Density-matrix conditions for a seven-site cluster with 10 bonds in the Hubbard model

The seven sites have one orbital each, and the 10 bonds are 1–2–…–7, 1–4, 1–7, 2–7 and 3–5. The Hamiltonian is H = −t Σ hᵢⱼ + U Σ nᵢ↑nᵢ↓, where hᵢⱼ = Σσ (c†ᵢσ cⱼσ + h.c.) hops along a bond. Here t = 1 and U = 2, so energies are in units of t.

We bound E₀, the lowest energy of this finite lattice model with six electrons and any spin, by minimizing ⟨H⟩ under conditions that every two-electron density matrix obeys. The dual solutions are verified in interval arithmetic.

Bounds are rounded outwards (lower ones down, upper ones up). Gaps, gains and their percentages come from the printed numbers.

The one-electron levels are −2.903, −1.414, −0.806, 0, 1.414, 1.709 and 2, so six free electrons close a shell below a gap of 0.806. The best determinant found gives E₀ ≤ −7.5716 and a Lanczos vector of spin 0 over 1225 determinants gives E₀ ≤ −7.9512, a correlation energy of 0.3796.

Averaged over spin rotations and the four permutations of the sites that preserve H, the one- and two-electron density matrices have 203 distinct entries, which fix ⟨H⟩ and are tied by ⟨Σnᵢ⟩ = 6 and ⟨c†c(Σnᵢ − 6)⟩ = 0. Condition D asks for ⟨A†A⟩ ≥ 0 for every combination A of products cc, which gives blocks of 28 singlet and 21 triplet pairs. Alone, it lets all 15 electron pairs take the ground state of two electrons with the one-body terms divided by 5. That energy is at least −1.0506 for a singlet and −0.8635 for a triplet, so E₀ ≥ 15×(−1.0506) = −15.7590. This puts 5.51 electrons in one orbital.

Q does the same for c†c†, and G for c†c less a constant, with 49 charge and 49 spin operators. T1 and T2 ask for ⟨A†A + AA†⟩ ≥ 0 with A made of ccc or of c†cc, in which three-electron terms cancel; T2 has 343 spin-½ and 147 spin-3/2 operators. Symmetry splits the blocks further.

conditions | largest block | seconds | E₀ ≥ | gap/correlation energy
DQ | 11 | 0.06 | −8.584 | 167%
DG | 15 | 0.1 | −8.063 | 29%
DQG | 15 | 0.1 | −8.0370 | 23%
DQG + T1 | 30 | 0.3 | −7.9877 | 9.6%
DQG + T2 terms within a bond | 21 | 0.1 | −8.0370 | 23%
DQG + T2 terms on any two sites | 39 | 0.2 | −8.0225 | 19%
DQG + T1 + T2 | 93 | 1.9 | −7.9596 | 2.2%

The optima found violate the missing conditions by these lowest eigenvalues, for A with a unit vector of coefficients over distinct products of spin orbitals.

optimum | Q (singlet, triplet) | G (charge, spin) | T1 (spin ½, 3/2) | T2 (spin ½, 3/2)
D | −1.9, −1.9 | −1.9, −11 | −1.9, −1.9 | −11, −11
DQ | imposed | −0.12, −0.14 | −0.063, −0.032 | −0.20, −0.16
DG | −0.037, −0.0037 | imposed | −0.042, −0.0089 | −0.051, −0.012
DQG | imposed | imposed | −0.013, −0.0062 | −0.018, −0.010
DQG + T1 | imposed | imposed | imposed | −0.0055, −0.0043

A most violated T2 operator at the DQG optimum has 0.4%, 57.4% and 42.2% of its weight on one, two and three sites. Of the 0.0774 that T1 and T2 gain together, T1 alone brings 64% and T2 within bonds 0%. Taking one block out of DQG lowers its unrounded bound by 0.148 for G's spin block, 0.052 for D's singlets, 0.025 for Q's singlets, 0.022 for G's charge block and 0.015 for D's triplets, and by under 0.001 for Q's triplets. Some of the uncertified optimal moments compare with the symmetry-averaged trial state's as follows.

moment | DQ | DQG | all five | trial state
⟨n₁⟩ | 0.769 | 0.764 | 0.755 | 0.753
⟨n₅⟩ | 0.928 | 0.927 | 0.933 | 0.934
⟨n₆⟩ | 1.070 | 1.089 | 1.117 | 1.121
⟨n₁↑n₁↓⟩ | 0.039 | 0.079 | 0.087 | 0.089
⟨n₅↑n₅↓⟩ | 0.092 | 0.148 | 0.166 | 0.168
⟨n₆↑n₆↓⟩ | 0.169 | 0.219 | 0.250 | 0.254
⟨h₁₂⟩ | 1.416 | 1.349 | 1.405 | 1.417
⟨h₁₄⟩ | 0.361 | 0.425 | 0.399 | 0.391
⟨h₁₇⟩ | 0.894 | 0.932 | 0.920 | 0.920
⟨h₅₆⟩ | 1.234 | 1.212 | 1.266 | 1.273
⟨S₁·S₂⟩ | −0.467 | −0.269 | −0.279 | −0.281
⟨S₁·S₄⟩ | −0.012 | −0.010 | −0.008 | −0.007
⟨S₁·S₇⟩ | −0.166 | −0.117 | −0.099 | −0.097
⟨S₅·S₆⟩ | −0.351 | −0.216 | −0.223 | −0.224
natural occupation 2 | 1.936 | 1.932 | 1.942 | 1.948
natural occupation 3 | 1.889 | 1.842 | 1.924 | 1.936
natural occupation 4 | 0.071 | 0.151 | 0.077 | 0.062
natural occupation 5 | 0.054 | 0.051 | 0.041 | 0.039

As U varies, the first three rungs give these lower bounds.

U | best determinant | trial spin | E₀ ≤ | DQ | DG | DQG | last gap/correlation energy
−4 | −16.052 | 0 | −17.263 | −61.157 | −17.537 | −17.510 | 20%
1 | −8.903 | 0 | −8.997 | −9.221 | −9.019 | −9.013 | 17%
2 | −7.5716 | 0 | −7.9512 | −8.584 | −8.063 | −8.0370 | 23%
4 | −5.412 | 0 | −6.433 | −7.906 | −6.938 | −6.892 | 45%
8 | −3.722 | 0 | −4.911 | −7.386 | −6.022 | −5.953 | 88%
16 | −2.847 | 1 | −3.886 | −7.035 | −5.482 | −5.339 | 140%